Raising a lower bound a few operators at a time: 6 electrons in 5 orbitals of thioacetaldehyde

Thioacetaldehyde (C₂H₄S, SMILES CC=S, with its heavy atoms numbered from the left). Bond lengths in Å: C2–S 1.61; C2–H7 1.09. We keep 6 electrons in 5 localized RHF/cc-pVDZ orbitals, and freeze the other 26. Filled in the mean field: 1 = σ(C2–H7), 2 = s(S), 3 = π(C2–S). Empty: 4 = π*(C2–S), 5 = σ*(C2–H7).

Let a_p and b_p remove an up and a down electron from orbital p, and E_pq = a_p†a_q + b_p†b_q. Then H = Σ h_pq E_pq + ½ Σ (pq|rs) (E_pq E_rs − δ_qr E_ps) is defined by these rounded integrals, with h_pq = h_qp and (pq|rs) = (qp|rs) = (rs|pq). Any others are set to zero. That can drop small repulsion integrals, apart from their mean field, which we add to h. With that and the rounding, this H is only a model of the active space. Energies are in millihartree.
h11 = −2502, h22 = −2400, h33 = −2148, h44 = −1975, h55 = −1591, h12 = 25, h15 = −172, h25 = 5, h34 = −47
(11|11) = 711, (11|22) = 213, (11|33) = 324, (11|44) = 418, (11|55) = 642, (22|22) = 561, (22|33) = 375, (22|44) = 333, (22|55) = 216, (33|33) = 408, (33|44) = 398, (33|55) = 321, (44|44) = 462, (44|55) = 412, (55|55) = 635
(13|13) = 12, (14|14) = 30, (15|15) = 153, (23|23) = 48, (24|24) = 41, (25|25) = 3, (34|34) = 112, (35|35) = 8, (45|45) = 22
(11|12) = −9, (11|15) = 12, (11|25) = −8, (11|34) = 119, (22|12) = 2, (22|15) = 26, (22|25) = 8, (22|34) = −104, (33|12) = −5, (33|15) = 58, (33|34) = −6, (44|12) = −6, (44|15) = 95, (44|34) = 67, (55|12) = −7, (55|25) = −7, (55|34) = 114
(12|15) = −3, (12|34) = −3, (13|14) = 18, (13|24) = −3, (13|35) = 8, (13|45) = 13, (14|23) = 2, (14|24) = −6, (14|35) = 12, (14|45) = 23, (15|34) = 39, (23|24) = −43, (24|35) = −2, (24|45) = −3, (25|34) = −4, (35|45) = 12

E₀ is the lowest energy of this finite-basis H for 6 electrons with total spin 0. ⟨H⟩ is linear in the moments γ_pq = ⟨E_pq⟩ and Γ(pq|rs) = ⟨E_pq E_rs⟩ − δ_qr γ_ps, the spin-free one- and two-electron reduced density matrices (RDMs). As H is real, we can take the state to be real, with γ_pq = γ_qp and Γ(pq|rs) = Γ(rs|pq) = Γ(qp|sr). Minimizing ⟨H⟩ over all values of the moments that meet a chosen set of necessary conditions is a semidefinite program, and gives a lower bound (the variational 2-RDM method, or bootstrap).

Our operators are the excitations E_pq, the triplet excitations M_pq = √6 b_p†a_q, the singlet pairs S_pq = b_q a_p + b_p a_q, the triplet pairs T_pq = √6 a_q a_p, the hole pairs S† and T†, and c_p = √2 a_p and c†. The square roots only clear fractions. Averaging a state over all directions of its spin leaves γ and Γ unchanged, so we always do so, for trial states too. Then γ and Γ determine the averages of our operators' products. Normal ordering gives
⟨E_pq†E_rs⟩ = δ_pr γ_qs + Γ(qp|rs)
⟨M_pq†M_rs⟩ = 3δ_pr γ_qs − Γ(qp|rs) − 2Γ(qs|rp)
⟨T_pq†T_rs⟩ = Γ(pr|qs) − Γ(ps|qr)
For holes, add 2δ_pq w_rs + 2δ_rs w_pq − δ_ps w_rq − δ_rq w_ps to each Γ(pq|rs), where w = δ − γ.

The N-representability conditions that we impose are:
- Sum rules, two for the number of electrons and one for the total spin: Σ γ_pp = 6, Σ_r Γ(pq|rr) = 5γ_pq and Σ_r Γ(pr|rq) = −γ_pq.
- Box bounds: 0 ≤ γ_pp ≤ 2, 0 ≤ Γ(pp|qq) ≤ 4, and any other γ is within ±1 and Γ within ±2.
- ⟨A†A⟩ ≥ 0 for each single operator A above.
- The square O†O has ⟨O†O⟩ ≥ 0 for every real combination O of the operators in a chosen basis, so that their moment matrix ⟨A†B⟩ is positive semidefinite. It has a block for each type of operator, and the constant 1 counts as type E. Complete blocks give the P (S, T), Q (S†, T†) and G (E, M) conditions.

This H is small enough to diagonalize, so we do that first. To make a trial state, we take the main kets of the exact lowest state, and optimize and round their amplitudes. This trial state, which we don't normalize, gives an upper bound. In its kets, pq creates the singlet pair a_p†b_q† + a_q†b_p†, and pp creates a_p†b_p†.
ψ = 200|11 22 33⟩ − 38|11 22 44⟩ − 17|22 33 55⟩ + 7|11 22 34⟩ − 5|11 33 44⟩ − 4|22 33 44⟩ + 3|13 22 45⟩ + 3|22 44 55⟩ − 2|15 22 34⟩ + |15 22 44⟩
Its energy is U ≈ −8930.587, and its correlation energy, counted from its first ket, is 39. The orbitals hold 1.98, 2.00, 1.93, 0.08 and 0.02 electrons, each rounded separately. By the gap we mean U minus the lower bound, and by a gain or loss a rise or fall of the lower bound. We also solve with complete blocks beforehand, and use that bound and E₀ to judge our progress and decide when to stop.

We start from 25 operators, and add 20 by a quick search that, after each solve, takes the candidate with the highest estimated gain per operator. That gives this basis:
Complete blocks: S, T
Block M: M11, M12, M21, M22
Block S†: all but S13†, S14†, S35†, S44† and S45†
Block T†: all but T14†, T15†, T35† and T45†
The bound is then −8970.7.

At each step we look for single operators or small groups that would rule out the current minimizer, and shortlist them, mainly by cheap estimates that use ψ. We try each candidate by solving again, and keep the one that raises the bound most per operator. Those that we show or work through are picked afterwards: the winner, and a sample that favours large gains and violations. Choices are made before rounding, and ties or very near ties are broken arbitrarily. Gains, losses and computed bounds follow from the rounded gaps, so a very small gain or loss shows as zero. Moments, matrix entries, weights and other diagnostics are each rounded from unrounded values, so they can disagree in the last digits, or show as zero when small. Numbers are computed in floating point unless they are called proved. Proved bounds are rounded outwards, and the windows between them come from the printed numbers, as do percentages. By the minimizer we mean the optimal moments, taken near their analytic centre if they aren't unique.

The dual solution is a certificate: it writes ⟨H⟩ as the bound plus nonnegative terms, such as weighted squares. A term's slack is its value in ψ, so the slacks add up to the gap and show where the bound, or ψ, falls short. In a tight certificate, an operator's square can therefore have a large weight only if the operator nearly annihilates ψ. A certificate's split into squares isn't unique, so squares that we quote in different places can come from different splits. If a square averages to −v at the minimizer, forcing it up to zero should raise the bound by about kv²/2, where k is its stiffness. A new operator often gains more than that, since it allows other squares too. One extra solve gives the stiffness of every square: 1/k = gᵀ(∇²Φ)⁻¹g, where g is the gradient of that average with respect to the independent moments, and Φ = −μ Σ log det is the interior-point solver's barrier, summed over the blocks and scalar inequalities, at the central path's point with μ = gap/200.

Step 1. The gap is 40.1. We try 23 candidates, and show 8.
add | lowest eigenvector of the enlarged matrix | eigenvalue −v | eigenvector's square in ψ | k | kv²/2 | gain
E15, E43 | E15 + 0.3 E43 | −0.11 | 0.12 | 1000 | 6.1 | 5.8
M13, M24 | 0.7 M24 + 0.7 M13 | −1.1 | 0.02 | 3.5 | 2.1 | 0.6
M33 | 0.7 M21 − 0.6 M33 + 0.3 M12 − 0.07 M22 + … | −0.078 | 0.011 | 28 | 0.1 | 0.3
M34 | 0.8 M21 − 0.6 M34 + 0.2 M11 + 0.08 M12 + … | −0.63 | 0.082 | 4.2 | 0.8 | 2.1
S13† | 0.7 S24† + 0.7 S13† + 0.06 S23† | −0.49 | 0.002 | 7.9 | 0.9 | 0.6
S44† | 0.6 S33† − 0.6 S34† + 0.4 S22† + 0.2 S44† + … | −0.20 | 0.069 | 180 | 3.6 | 6.1
T14† | 0.7 T14† − 0.7 T23† + … | −1.3 | 0.02 | 1.5 | 1.3 | 0.3
T45† | 0.8 T13† − 0.6 T24† − 0.1 T45† + 0.1 T23† | −0.043 | 0.088 | 490 | 0.5 | 0.3
We keep S44†, which puts a singlet pair into π*(C2–S). To see why S33† and S44† go together, note that S33†|11 22 44⟩ = S44†|11 22 33⟩. These kets have amplitudes −38 and 200 in ψ, so they cancel in S33† + 0.19 S44†. Its square averages to 0.0002 in ψ, against 0.14 for S33† alone. The new certificate has S44† in the square of S22† + 0.71 S11† − 0.63 S34† + 0.58 S33† + 0.15 S44† + …, with weight 43, and its cross terms with S44† supply 25 of the coefficient 41 of Γ(24|24) in ⟨H⟩.

Step 2. The gap is 34.0. We try 22 candidates, and show 10.
Slack in each block or other part of the certificate, leaving out any that rounds to zero: single operators 2.6, M 0.3, S 10.3, S† 4.2, T 16.3, T† 0.3.
(a) The minimizer has Γ(12|43) = 0.57 (0.00 in ψ; coefficient −6 in ⟨H⟩, counting every term with this moment) and Γ(13|42) = −0.30 (0.00 in ψ; coefficient −6 in ⟨H⟩). For A = T14† and B = T23†,
⟨A†A⟩ = 6 − 3γ11 − 3γ44 + Γ(11|44) − Γ(14|41) = 0
⟨A†B⟩ = Γ(12|43) − Γ(13|42) = 0.87, ⟨B†B⟩ = 6 − 3γ22 − 3γ33 + Γ(22|33) − Γ(23|32) = 0.00
So O = A − B has ⟨O†O⟩ = −1.7, against 0.04 in ψ.
Adding T14† would give the enlarged matrix the lowest eigenvalue −0.87, whose eigenvector's square has stiffness 3.5, which suggests a gain of 1.3. It gains 0.4.
(b) The minimizer has Γ(12|51) = −0.065 (0.00 in ψ; coefficient −6 in ⟨H⟩), γ11 = 1.952 (1.983 in ψ), Γ(22|55) = 0.09 (0.03 in ψ), γ55 = 0.048, Γ(11|11) = 1.952, Γ(11|25) = 0.03 and Γ(25|52) = −0.04. For O = M11 − 0.9 M25,
⟨O†O⟩ = [3γ11 − 3Γ(11|11)] + 0.81[3γ55 − 2Γ(22|55) − Γ(25|52)] + 1.8[Γ(11|25) + 2Γ(12|51)] = 0.000 + 0.003 − 0.180 = −0.177, against 0.006 in ψ.
Adding M25 would give eigenvalue −0.10 and stiffness 140, so we expect 0.7. It gains 0.7. The new minimizer satisfies this square mainly by moving Γ(12|51) from −0.065 to 0.013.
(c) The minimizer has Γ(15|34) = −0.61 (−0.07 in ψ; coefficient 78 in ⟨H⟩), γ33 = 1.91, Γ(15|51) = 0.00 and Γ(34|43) = 0.00. For O = E15 + 0.3 E43,
⟨O†O⟩ = [γ55 + Γ(15|51)] + 0.09[γ33 + Γ(34|43)] + 0.6Γ(15|34) = 0.048 + 0.172 − 0.366 = −0.146, against 0.15 in ψ.
Adding E15 and E43 would give eigenvalue −0.13 and stiffness 1500, so we expect 13. They gain 11.0.
Gains from other candidates: E12, E34 and E51 → 2.1; M13 and M24 → 0.7; M33 → 0.0; S13† → 0.0; S14† → 1.1; T35† → 0.6; T45† → 0.6.
We keep E15 and E43. The new certificate has E43 in the square of E15 + 0.14 E43, with weight 173, and its cross terms with E43 supply 50 of the coefficient 78 of Γ(15|34) in ⟨H⟩.

Step 3. The gap is 23.04. We try 34 candidates.
Slack by part: single operators 0.5, E 6.4, M 0.6, S 6.9, S† 3.3, T 5.2, T† 0.1.
Terms with most slack, taking at most one from each block: the square of E15 + 0.14 E43 with weight 173 has 6; the square of T35 − 0.61 T14 + 0.41 T45 + 0.04 T24 + … with weight 24 has 4.1.
The off-diagonal moments that lower the minimizer's energy most, relative to ψ, are Γ(15|34) = −0.27 (−0.07 in ψ; coefficient 78 in ⟨H⟩), Γ(15|15) = −0.27 (−0.17 in ψ; coefficient 153 in ⟨H⟩) and Γ(22|34) = 0.16 (0.11 in ψ; coefficient −208 in ⟨H⟩).
As a check, we then solve for each operator not yet in block E, with these gains: the constant → 0.02; E11 → 0.03; E12 → 0.68; E13 → 0.00; E14 → 0.00; E21 → 0.42; E22 → 0.02; E23 → 0.00; E24 → 0.00; E25 → 0.01; E31 → 0.00; E32 → 0.00; E33 → 0.00; E34 → 4.50; E35 → 0.00; E41 → 0.00; E42 → 0.00; E44 → 0.65; E45 → 0.00; E51 → 8.87; E52 → 0.00; E53 → 0.00; E54 → 0.00; E55 → 0.08.
And for each not yet in block M: M13 → 0.00; M14 → 0.00; M15 → 0.20; M23 → 0.00; M24 → 0.00; M25 → 0.80; M31 → 0.00; M32 → 0.00; M33 → 1.20; M34 → 0.08; M35 → 0.00; M41 → 0.00; M42 → 0.00; M43 → 0.04; M44 → 1.31; M45 → 0.00; M51 → 0.08; M52 → 0.36; M53 → 0.00; M54 → 0.00; M55 → 0.13.
The best of these is also the best of our candidates. We keep E51, which moves an electron from σ(C2–H7) to σ*(C2–H7). Note that E15|22 33 55⟩ = E51|11 22 33⟩. These kets have amplitudes −17 and 200 in ψ, so they cancel in E15 + 0.085 E51. Its square averages to 0.0025 in ψ, against 0.017 for E15 alone. The new certificate has E51 in the square of E15 + 0.11 E51 + 0.07 E43, with weight 373, and its cross terms with E51 supply 83 of the coefficient 153 of Γ(15|15) in ⟨H⟩.

Step 4. The gap is 14.17. We try 33 candidates, and show 11.
Terms with most slack: the square of T35 − 0.51 T14 + 0.37 T45 + 0.03 T24 + … with weight 27 has 3.8; the square of S45 + 0.82 S35 + 0.8 S14 − 0.13 S24 + … with weight 36 has 3.0; the square of E15 + 0.11 E51 + 0.07 E43 with weight 373 has 1.7.
(a) The minimizer has Γ(12|43) = 0.50 (0.00 in ψ; coefficient −6 in ⟨H⟩) and Γ(13|42) = −0.17 (0.00 in ψ; coefficient −6 in ⟨H⟩). For A = T14† and B = T23†,
⟨A†A⟩ = 6 − 3γ11 − 3γ44 + Γ(11|44) − Γ(14|41) = 0.05
⟨A†B⟩ = Γ(12|43) − Γ(13|42) = 0.67, ⟨B†B⟩ = 6 − 3γ22 − 3γ33 + Γ(22|33) − Γ(23|32) = 0.00
So O = A − B has ⟨O†O⟩ = −1.3, against 0.04 in ψ.
Adding T14† would give eigenvalue −0.64 and stiffness 0.88, so we expect 0.18. It gains 0.21.
(b) The minimizer has γ11 = 1.972 (1.983 in ψ) and Γ(55|55) = 0.024 (0.014 in ψ). For A = M11 and B = M55,
⟨A†A⟩ = 3γ11 − 3Γ(11|11) = 0.000
⟨A†B⟩ = −Γ(11|55) − 2Γ(15|51) = −0.017, ⟨B†B⟩ = 3γ55 − 3Γ(55|55) = 0.012
So O = A + 0.7B has ⟨O†O⟩ = −0.018, against 0.0041 in ψ.
Adding M55 would give eigenvalue −0.012 and stiffness 1600, so we expect 0.12. It gains 0.11.
(c) The minimizer has Γ(15|43) = −0.071 (0.02 in ψ; coefficient 78 in ⟨H⟩), γ33 = 1.90, γ44 = 0.10, γ55 = 0.03, Γ(15|34) = −0.13, Γ(15|51) = 0.01, Γ(34|34) = −0.43 and Γ(34|43) = 0.00. For O = E34 + 0.9 E15 + 0.3 E43,
⟨O†O⟩ = [γ44 + Γ(34|43)] + 0.81[γ55 + Γ(15|51)] + 0.09[γ33 + Γ(34|43)] + 1.8Γ(15|43) + 0.6Γ(34|34) + 0.54Γ(15|34) = 0.100 + 0.032 + 0.171 − 0.128 − 0.258 − 0.070 = −0.153, against 0.041 in ψ.
Adding E34 would give eigenvalue −0.11 and stiffness 750, so we expect 4.5. It gains 2.70.
Gains from other candidates: E14 and E24 → 0.16; E21 → 0.38; M13 and M24 → 0.75; M15 → 0.25; M25 → 0.71; S13† → 0.17; S14† → 1.34; T15† → 0.75.
We keep E34, which moves an electron from π*(C2–S) to π(C2–S). Since E34 puts an electron into the nearly full π(C2–S), it nearly annihilates ψ, and its square averages to only 0.076 there. The new certificate has E34 in the square of E15 + 0.11 E51 + 0.08 E34 + 0.07 E43, with weight 347, and its cross terms with E34 supply 55 of the coefficient 78 of Γ(15|43) in ⟨H⟩.

Step 5. The gap is 11.47. We try 32 candidates.
Off the diagonal, the energy is lowered most by Γ(15|44) = −0.06 (−0.01 in ψ; coefficient 190 in ⟨H⟩), Γ(22|34) = 0.142 (0.107 in ψ; coefficient −208 in ⟨H⟩), Γ(15|15) = −0.21 (−0.17 in ψ; coefficient 153 in ⟨H⟩) and Γ(34|34) = −0.41 (−0.36 in ψ; coefficient 112 in ⟨H⟩).
As a check, we then solve for each operator not yet in block E, with these gains: the constant → 0.07; E11 → 0.12; E12 → 1.29; E13 → 0.00; E14 → 0.00; E21 → 1.50; E22 → 0.07; E23 → 0.00; E24 → 0.00; E25 → 0.97; E31 → 0.00; E32 → 0.00; E33 → 0.12; E35 → 0.00; E41 → 0.00; E42 → 0.00; E44 → 2.22; E45 → 0.00; E52 → 0.55; E53 → 0.00; E54 → 0.00; E55 → 0.06.
And for each not yet in block M: M13 → 0.00; M14 → 0.00; M15 → 0.30; M23 → 0.00; M24 → 0.00; M25 → 1.24; M31 → 0.00; M32 → 0.00; M33 → 0.27; M34 → 2.55; M35 → 0.00; M41 → 0.00; M42 → 0.00; M43 → 2.39; M44 → 0.39; M45 → 0.00; M51 → 0.02; M52 → 0.13; M53 → 0.00; M54 → 0.00; M55 → 0.16.
The best of these is also the best of our candidates. We keep M34, which moves an electron from π*(C2–S) to π(C2–S) and flips its spin. The new certificate has M34 in the square of M11 + 0.37 M22 − 0.31 M12 − 0.21 M34 + …, with weight 23, and its cross terms with M34 supply all of the coefficient −6 of Γ(13|42) in ⟨H⟩.

Step 6. The gap is 8.92. We try 32 candidates, and show 10.
Terms with most slack: the square of T45 − 0.86 T35 − 0.68 T14 − 0.18 T24 + … with weight 14 has 1.7; the square of S45 + 0.3 S14 + 0.11 S35 + 0.1 S13 + … with weight 102 has 1.6.
(a) The minimizer has Γ(13|32) = −0.04 (0.00 in ψ; coefficient 0 in ⟨H⟩) and Γ(12|33) = −0.04 (0.00 in ψ; coefficient −10 in ⟨H⟩). For A = M21 and B = M33,
⟨A†A⟩ = 3γ11 − 2Γ(11|22) − Γ(12|21) = 0.00
⟨A†B⟩ = −Γ(12|33) − 2Γ(13|32) = 0.12, ⟨B†B⟩ = 3γ33 − 3Γ(33|33) = 0.01
So O = A − B has ⟨O†O⟩ = −0.23, against 0.016 in ψ.
Adding M33 would give eigenvalue −0.14 and stiffness 110, so we expect 1.1. It gains 0.75.
(b) The minimizer has Γ(15|44) = −0.052 (−0.01 in ψ; coefficient 190 in ⟨H⟩), γ11 = 1.98, γ44 = 0.09, γ55 = 0.025, Γ(15|15) = −0.208, Γ(15|51) = 0.001 and Γ(44|44) = 0.09. For O = E15 + 0.3 E44 + 0.1 E51,
⟨O†O⟩ = [γ55 + Γ(15|51)] + 0.09[γ44 + Γ(44|44)] + 0.01[γ11 + Γ(15|51)] + 0.66Γ(15|44) + 0.2Γ(15|15) = 0.0260 + 0.0162 + 0.0198 − 0.0343 − 0.0416 = −0.0139, against 0.012 in ψ.
Adding E44 would give eigenvalue −0.016 and stiffness 4900, so we expect 0.63. It gains 0.98.
(c) The minimizer has Γ(14|42) = 0.04 (0.00 in ψ; coefficient −12 in ⟨H⟩) and Γ(12|44) = 0.035 (0.000 in ψ; coefficient −12 in ⟨H⟩). For A = M21 and B = M44,
⟨A†A⟩ = 3γ11 − 2Γ(11|22) − Γ(12|21) = 0.00
⟨A†B⟩ = −Γ(12|44) − 2Γ(14|42) = −0.11, ⟨B†B⟩ = 3γ44 − 3Γ(44|44) = 0.01
So O = A + B has ⟨O†O⟩ = −0.21, against 0.016 in ψ.
Adding M44 would give eigenvalue −0.15 and stiffness 120, so we expect 1.4. It gains 0.63.
Gains from other candidates: E11 → 0.05; E25 → 0.04; M52 → 0.08; S13† → 0.44; T14† → 0.04; T15† → 0.38; T45† → 0.07.
We keep E44, which counts the electrons in π*(C2–S). The new certificate has E44 in the square of E15 + 0.11 E51 + 0.1 E34 + 0.04 E44 + …, with weight 350, and its cross terms with E44 supply 33 of the coefficient 190 of Γ(15|44) in ⟨H⟩.

Step 7. The gap is 7.94. We try 30 candidates, and show 11.
(a) The minimizer has Γ(13|32) = −0.031 (0.000 in ψ; coefficient 0 in ⟨H⟩), Γ(12|33) = −0.030 (0.000 in ψ; coefficient −10 in ⟨H⟩), γ11 = 1.976, γ33 = 1.919, Γ(11|22) = 3.951, Γ(12|21) = −1.98 and Γ(33|33) = 1.916. For O = M21 − M33,
⟨O†O⟩ = [3γ11 − 2Γ(11|22) − Γ(12|21)] + [3γ33 − 3Γ(33|33)] + 2[Γ(12|33) + 2Γ(13|32)] = 0.006 + 0.009 − 0.184 = −0.169, against 0.016 in ψ.
Adding M33 would give eigenvalue −0.12 and stiffness 110, so we expect 0.79. It gains 0.97.
(b) The minimizer has Γ(12|44) = 0.028 (0.000 in ψ; coefficient −12 in ⟨H⟩), Γ(14|42) = 0.031 (0.000 in ψ; coefficient −12 in ⟨H⟩), Γ(22|44) = 0.162 (0.149 in ψ), γ44 = 0.083, Γ(11|44) = 0.142, Γ(14|41) = −0.08 and Γ(24|42) = −0.08. For O = M24 + 0.8 M14,
⟨O†O⟩ = [3γ44 − 2Γ(22|44) − Γ(24|42)] + 0.64[3γ44 − 2Γ(11|44) − Γ(14|41)] − 1.6[2Γ(12|44) + Γ(14|42)] = 0.005 + 0.029 − 0.139 = −0.105, against 0.008 in ψ.
Adding M14 and M24 would give eigenvalue −0.062 and stiffness 220, so we expect 0.42. They gain 0.24, though neither helps alone.
(c) The minimizer has Γ(12|43) = 0.31 (0.00 in ψ; coefficient −6 in ⟨H⟩) and Γ(13|42) = −0.10 (0.00 in ψ; coefficient −6 in ⟨H⟩). For A = T23† and B = T14†,
⟨A†A⟩ = 6 − 3γ22 − 3γ33 + Γ(22|33) − Γ(23|32) = 0.00
⟨A†B⟩ = Γ(12|43) − Γ(13|42) = 0.42, ⟨B†B⟩ = 6 − 3γ11 − 3γ44 + Γ(11|44) − Γ(14|41) = 0.05
So O = A − 0.9B has ⟨O†O⟩ = −0.72, against 0.036 in ψ.
Adding T14† would give eigenvalue −0.39 and stiffness 2.7, so we expect 0.21. It gains 0.27.
Gains from other candidates: E12 → 0.82; E21 → 0.79; E25 → 0.37; M15 → 0.05; M44 → 0.83; S13† → 0.32; S14† → 0.91; T15† → 0.34.
We keep M33, which flips the spin in π(C2–S).

Step 8. The gap is 6.97. We try 28 candidates, and show 8.
(a) The minimizer has Γ(12|43) = 0.41 (0.00 in ψ; coefficient −6 in ⟨H⟩), γ22 = 2.00, γ44 = 0.08, Γ(12|21) = −1.98 and Γ(34|43) = 0.00. For O = E12 − 0.9 E34,
⟨O†O⟩ = [γ22 + Γ(12|21)] + 0.81[γ44 + Γ(34|43)] − 1.8Γ(12|43) = 0.02 + 0.06 − 0.74 = −0.66, against 0.079 in ψ.
Adding E12 would give eigenvalue −0.39 and stiffness 5.1, so we expect 0.39. It gains 0.70.
(b) The minimizer has Γ(13|42) = −0.17 (0.00 in ψ; coefficient −6 in ⟨H⟩), γ33 = 1.92, Γ(13|31) = −1.91 and Γ(24|42) = −0.08. For O = E13 + E24,
⟨O†O⟩ = [γ33 + Γ(13|31)] + [γ44 + Γ(24|42)] + 2Γ(13|42) = 0.01 + 0.00 − 0.34 = −0.33, against 0.019 in ψ.
Adding E13 and E24 would give eigenvalue −0.17 and stiffness 19, so we expect 0.27. They gain 0.22, though neither helps alone.
Gains from other candidates: E21 → 0.55; E25 → 0.57; M13 and M24 → 0.34; M15, M43 and M51 → 1.31; T14† → 0.32; T45† → 0.44.
We keep E12, which moves an electron from s(S) to σ(C2–H7). Since E12 puts an electron into the nearly full σ(C2–H7), it nearly annihilates ψ, and its square averages to only 0.017 there. The new certificate has E12 in the square of E15 − 0.25 E34 + 0.22 E12 + 0.09 E51 + …, with weight 25, and its cross terms with E12 supply −2.7 of the coefficient −6 of Γ(12|43) in ⟨H⟩.

Step 9. The gap is 6.27. We try 28 candidates, and show 8.
Slack by part: single operators 0.6, E 0.4, M 0.5, S 1.8, S† 0.5, T 2.3, T† 0.2.
Terms with most slack: the square of T35 + 0.33 T14 + 0.08 T45 + 0.05 T24 + … with weight 38 has 1.6; the square of S45 + 0.1 S14 − 0.1 S35 + 0.09 S13 + … with weight 127 has 1.0; the square of E15 + 0.18 E34 + 0.11 E51 + 0.08 E43 + … with weight 294 has 0.39.
(a) The minimizer has Γ(22|55) = 0.043 (0.032 in ψ) and Γ(23|35) = −0.004 (0.000 in ψ; coefficient 0 in ⟨H⟩). For A = M25 and B = M33,
⟨A†A⟩ = 3γ55 − 2Γ(22|55) − Γ(25|52) = 0.005
⟨A†B⟩ = −2Γ(23|35) − Γ(25|33) = 0.0143, ⟨B†B⟩ = 3γ33 − 3Γ(33|33) = 0.011
So O = A − 0.8B has ⟨O†O⟩ = −0.011, against 0.0080 in ψ.
Adding M25 would give eigenvalue −0.0088 and stiffness 260, so we expect 0.01. It gains 0.07.
(b) The minimizer has Γ(25|34) = 0.29 (0.00 in ψ; coefficient −8 in ⟨H⟩), γ33 = 1.92, γ44 = 0.08, γ55 = 0.02, Γ(25|43) = 0.014, Γ(25|52) = −0.02, Γ(34|34) = −0.37 and Γ(34|43) = 0.00. For O = E25 − 0.7 E34 − 0.3 E43,
⟨O†O⟩ = [γ55 + Γ(25|52)] + 0.49[γ44 + Γ(34|43)] + 0.09[γ33 + Γ(34|43)] − 1.4Γ(25|43) − 0.6Γ(25|34) + 0.42Γ(34|34) = 0.000 + 0.039 + 0.173 − 0.020 − 0.174 − 0.155 = −0.137, against 0.058 in ψ.
Adding E25 would give eigenvalue −0.088 and stiffness 350, so we expect 1.4. It gains 1.04.
Gains from other candidates: M25 and M43 → 0.50; M44 → 0.15; S14† → 0.12; S35† → 0.08; T14† → 0.03; T45† → 0.82.
We keep E25, which moves an electron from σ*(C2–H7) to s(S).

Step 10. The gap is 5.23. We try 28 candidates, and show 10.
(a) The minimizer has Γ(14|35) = −0.09 (−0.01 in ψ; coefficient 24 in ⟨H⟩). For A = M15, B = M34, C = M43 and D = M51,
⟨A†A⟩ = 3γ55 − 2Γ(11|55) − Γ(15|51) = 0.058
⟨A†B⟩ = −2Γ(13|45) − Γ(15|43) = 0.056, ⟨B†B⟩ = 3γ44 − 2Γ(33|44) − Γ(34|43) = 0.217
⟨A†C⟩ = −2Γ(14|35) − Γ(15|34) = 0.27, ⟨B†C⟩ = −3Γ(34|34) = 1.11, ⟨C†C⟩ = 3γ33 − 2Γ(33|44) − Γ(34|43) = 5.75
⟨A†D⟩ = −3Γ(15|15) = 0.58, ⟨B†D⟩ = −2Γ(14|35) − Γ(15|34) = 0.27, ⟨C†D⟩ = −2Γ(13|45) − Γ(15|43) = 0.06, ⟨D†D⟩ = 3γ11 − 2Γ(11|55) − Γ(15|51) = 5.93
So O = A + 0.9B − 0.2C − 0.14D has ⟨O†O⟩ = −0.054, against 0.013 in ψ.
Adding M15, M43 and M51 would give eigenvalue −0.044 and stiffness 180, so we expect 0.17. They gain 0.75, and separately they gain 0.01, 0.22 and 0.03.
(b) The minimizer has Γ(11|44) = 0.124 (0.147 in ψ). For A = M11 and B = M44,
⟨A†A⟩ = 3γ11 − 3Γ(11|11) = 0.001
⟨A†B⟩ = −Γ(11|44) − 2Γ(14|41) = 0.0092, ⟨B†B⟩ = 3γ44 − 3Γ(44|44) = 0.008
So O = A − 0.7B has ⟨O†O⟩ = −0.0080, against 0.0093 in ψ.
Adding M44 would give eigenvalue −0.0076 and stiffness 3100, so we expect 0.09. It gains 0.17.
(c) The minimizer has Γ(13|45) = −0.040 (−0.021 in ψ; coefficient 26 in ⟨H⟩), Γ(45|54) = −0.014 (0.001 in ψ; coefficient 22 in ⟨H⟩), γ11 = 1.978, γ55 = 0.022 and Γ(13|31) = −1.915. For O = E45 + 0.5 E31,
⟨O†O⟩ = [γ55 + Γ(45|54)] + 0.25[γ11 + Γ(13|31)] + Γ(13|45) = 0.0080 + 0.0158 − 0.0400 = −0.0162, against 0.014 in ψ.
Adding E31 and E45 would give eigenvalue −0.014 and stiffness 5400, so we expect 0.53. They gain 0.32, though neither helps alone.
Gains from other candidates: E11 → 0.05; E22 → 0.06; M15 → 0.01; M43 → 0.22; M55 → 0.17; S14† → 0.11; T15† → 0.06.
We keep M15, M43 and M51. Note that M15|22 33 55⟩ = −M51|11 22 33⟩. These kets have amplitudes −17 and 200 in ψ, so they cancel in M15 − 0.085 M51. Its square averages to 0.0014 in ψ, against 0.044 for M15 alone. The new certificate has M51 in the square of M15 + 0.29 M22 + 0.19 M34 − 0.1 M51 + …, with weight 39, and its cross terms with M51 supply 23 of the coefficient 153 of Γ(15|15) in ⟨H⟩.

Step 11. The gap is 4.48. We try 26 candidates, and show 10.
Slack by part: single operators 0.41, E 0.43, M 0.57, S 0.98, S† 0.53, T 1.37, T† 0.19.
(a) The minimizer has Γ(35|53) = −0.009 (−0.016 in ψ; coefficient 8 in ⟨H⟩). For A = M11, B = M33, C = M55 and D = M43,
⟨A†A⟩ = 3γ11 − 3Γ(11|11) = 0.00273
⟨A†B⟩ = −Γ(11|33) − 2Γ(13|31) = −0.00466, ⟨B†B⟩ = 3γ33 − 3Γ(33|33) = 0.0173
⟨A†C⟩ = −Γ(11|55) − 2Γ(15|51) = −0.0022, ⟨B†C⟩ = −Γ(33|55) − 2Γ(35|53) = −0.0031, ⟨C†C⟩ = 3γ55 − 3Γ(55|55) = 0.0115
⟨A†D⟩ = −Γ(11|34) − 2Γ(13|41) = 0.000, ⟨B†D⟩ = −3Γ(33|34) = −0.231, ⟨C†D⟩ = −Γ(34|55) − 2Γ(35|54) = 0.001, ⟨D†D⟩ = 3γ33 − 2Γ(33|44) − Γ(34|43) = 5.75
So O = A + 0.6B + 0.3C + 0.03D has ⟨O†O⟩ = −0.0012, against 0.0022 in ψ.
Adding M55 would give eigenvalue −0.0012 and stiffness 56000, so we expect 0.04. It gains 0.08.
(b) The minimizer has Γ(13|45) = −0.047 (−0.021 in ψ; coefficient 26 in ⟨H⟩), Γ(45|54) = −0.012 (0.001 in ψ; coefficient 22 in ⟨H⟩), γ11 = 1.979, γ55 = 0.021 and Γ(13|31) = −1.912. For O = E45 + 0.6 E31,
⟨O†O⟩ = [γ55 + Γ(45|54)] + 0.36[γ11 + Γ(13|31)] + 1.2Γ(13|45) = 0.009 + 0.024 − 0.056 = −0.023, against 0.018 in ψ.
Adding E31 and E45 would give eigenvalue −0.017 and stiffness 13000, so we expect 1.9. They gain 1.06, though neither helps alone.
(c) The minimizer has Γ(23|35) = −0.012 (0.000 in ψ; coefficient 0 in ⟨H⟩) and Γ(22|55) = 0.040 (0.032 in ψ). For A = M25 and B = M33,
⟨A†A⟩ = 3γ55 − 2Γ(22|55) − Γ(25|52) = 0.004
⟨A†B⟩ = −2Γ(23|35) − Γ(25|33) = 0.022, ⟨B†B⟩ = 3γ33 − 3Γ(33|33) = 0.017
So O = A − 0.7B has ⟨O†O⟩ = −0.018, against 0.0061 in ψ.
Adding M25 would give eigenvalue −0.031 and stiffness 99, so we expect 0.05. It gains 0.13.
Gains from other candidates: the constant → 0.06; E13, E31 and E54 → 1.16; E13 and E54 → 0.98; E21 → 0.11; S13† and S45† → 0.10; T14† → 0.05; T15† → 0.05.
We keep E31 and E45.

Step 12. The gap is 3.42. We try 33 candidates, and show 9.
Terms with most slack: the square of E45 + 0.46 E31 with weight 72 has 0.9; the square of T15† with weight 101 has 0.36.
add | eigenvector | −v | in ψ | k | kv²/2 | gain
E13 | 0.8 E45 + 0.4 E31 − 0.3 E13 | −0.0017 | 0.011 | 31000 | 0.04 | 0.11
E32 | 0.9 E45 − 0.4 E32 + 0.3 E31 | −0.013 | 0.018 | 100 | 0.01 | 0.01
E54 | 0.9 E45 + 0.4 E31 − 0.1 E54 | −0.00082 | 0.011 | 110000 | 0.04 | 0.06
M25 | 0.7 M25 + 0.7 M34 − 0.2 M33 − 0.1 M43 + … | −0.056 | 0.0011 | 11 | 0.02 | 0.08
M44 | 0.7 M44 − 0.6 M11 − 0.3 M15 + 0.2 M34 + … | −0.0081 | 0.0037 | 3000 | 0.10 | 0.15
M55 | 0.7 M11 + 0.5 M55 + 0.4 M15 − 0.4 M34 + … | −0.0041 | 0.0025 | 6400 | 0.05 | 0.15
S45† | S23† + 0.09 S24† − 0.024 S45† | −0.0011 | 0.0011 | 26000 | 0.02 | 0.05
T14† | 0.9 T23† − 0.3 T14† − 0.2 T24† − 0.2 T13† | −0.0041 | 0.0042 | 1100 | 0.01 | 0.04
T15† | 0.7 T15† − 0.6 T12† − 0.4 T25† + … | −0.0039 | 0.0024 | 3000 | 0.02 | 0.04
We keep M44, which flips the spin in π*(C2–S).

In tables, O combines the new operators, and perhaps some already in the basis, so that its square has a negative average at the minimizer.

Steps 13 to 15, showing only what we keep:
step | gap | add | O | ⟨O†O⟩ | in ψ | gain
13 | 3.27 | E13, E23, E54 | E23 − 0.6 E13 − 0.6 E54 | −0.034 | 0.020 | 0.34
14 | 2.928 | E11, E21, E33, E55 | E25 − 0.9 E55 − 0.8 E11 + 0.8 E33 + 0.8 E44 + 0.6 E21 | −0.014 | 0.0062 | 0.500
15 | 2.428 | 1 | E55 + 0.95 E11 − 0.32 E33 − 0.3 E44 − 1.26 | −0.00065 | 0.0027 | 0.109

With 24 operators added, the bound is −8932.906 and the gap is 2.319. We stop here, because little is left to gain in this way.

To judge what completing one block would gain, we can add up kv²/2 over the negative eigenvectors that it would have at the last minimizer:
block | lowest eigenvalue | Σ kv²/2 | gain
E | −0.0073 | 0.077 | 0.208
M | −0.029 | 0.15 | 0.196
S† | −0.0043 | 0.11 | 0.219
T† | −0.0046 | 0.026 | 0.082
Completing every block, which gives all of P, Q and G, would leave a gap of 1.918. Adding the T1 and T2 conditions as well, ⟨O†O + OO†⟩ ≥ 0 for every cubic O, would leave 0.254.

To see which of the first 14 choices still matter, we take each out of the final basis in turn:
operators | gain when added | loss if removed now
S44† | 6.1 | 4.05
E15, E43 | 11.0 | 26.07
E51 | 8.87 | 7.66
E34 | 2.70 | 5.17
M34 | 2.55 | 0.473
E44 | 0.98 | 0.088
M33 | 0.97 | 0.150
E12 | 0.70 | 0.005
E25 | 1.04 | 0.93
M15, M43, M51 | 0.75 | 1.73
E31, E45 | 1.06 | 0.473
M44 | 0.15 | 0.146
E13, E23, E54 | 0.34 | 0.385
E11, E21, E33, E55 | 0.500 | 0.580

Call an orbital full if it holds over 1.5 electrons in ψ, empty if under 0.5, and otherwise half-full. This is what the bound loses when a whole class of operators is taken out of the basis, leaving aside the constant and any linear operators:
block | takes electrons from | puts them into | operators | loss
E | full | full | 7 | 2.88
E | empty | full | 3 | 29.7
E | full | empty | 2 | 29.5
E | empty | empty | 4 | 2.04
M | full | full | 5 | 2.76
M | empty | full | 2 | 1.90
M | full | empty | 2 | 1.70
M | empty | empty | 1 | 0.146
S | full, full | – | 6 | 2.54
S | empty, full | – | 6 | 4.05
S | empty, empty | – | 3 | 5.81
S† | – | full, full | 5 | 90.3
S† | – | empty, full | 4 | 14.70
S† | – | empty, empty | 2 | 4.28
T | full, full | – | 3 | 0.001
T | empty, full | – | 6 | 0.334
T | empty, empty | – | 1 | 0.000
T† | – | full, full | 3 | 1.21
T† | – | empty, full | 3 | 1.19

The sum-of-squares certificate for the conditions that we chose, rounded to rational numbers and verified in exact arithmetic, proves E₀ ≥ −8932.906. These are some of its main squares:
weight | operator | slack
389 | E15 − 0.15 E55 + 0.11 E34 + 0.16 + … | 0.24
136 | E55 + 0.97 E11 + 0.74 E34 − 1.9 + … | 0.25
83 | S11† − 0.16 S25† + 0.11 S33† + 0.1 S34† + … | 0.06
69 | S44 + 0.28 S34 + 0.18 S33 + 0.15 S55 + … | 0.09
63 | M15 − 0.09 M51 − 0.08 M44 + 0.07 M34 + … | 0.07
19 | M34 + 0.7 M33 + 0.24 M44 + 0.24 M21 + … | 0.05
The sum E11 + E55 counts the electrons in σ(C2–H7) and σ*(C2–H7) together, and that number fluctuates much less than its parts: its variance is 0.0015 in ψ, against 0.030 for E55 alone.

With the trial state, we have proved −8932.906 ≤ E₀ ≤ −8930.586, a window of 2.320, or 5.9% of ψ's correlation energy. Our earlier diagonalization gave E₀ ≈ −8930.836, so the lower bound is off by 2.070 and the upper by 0.250.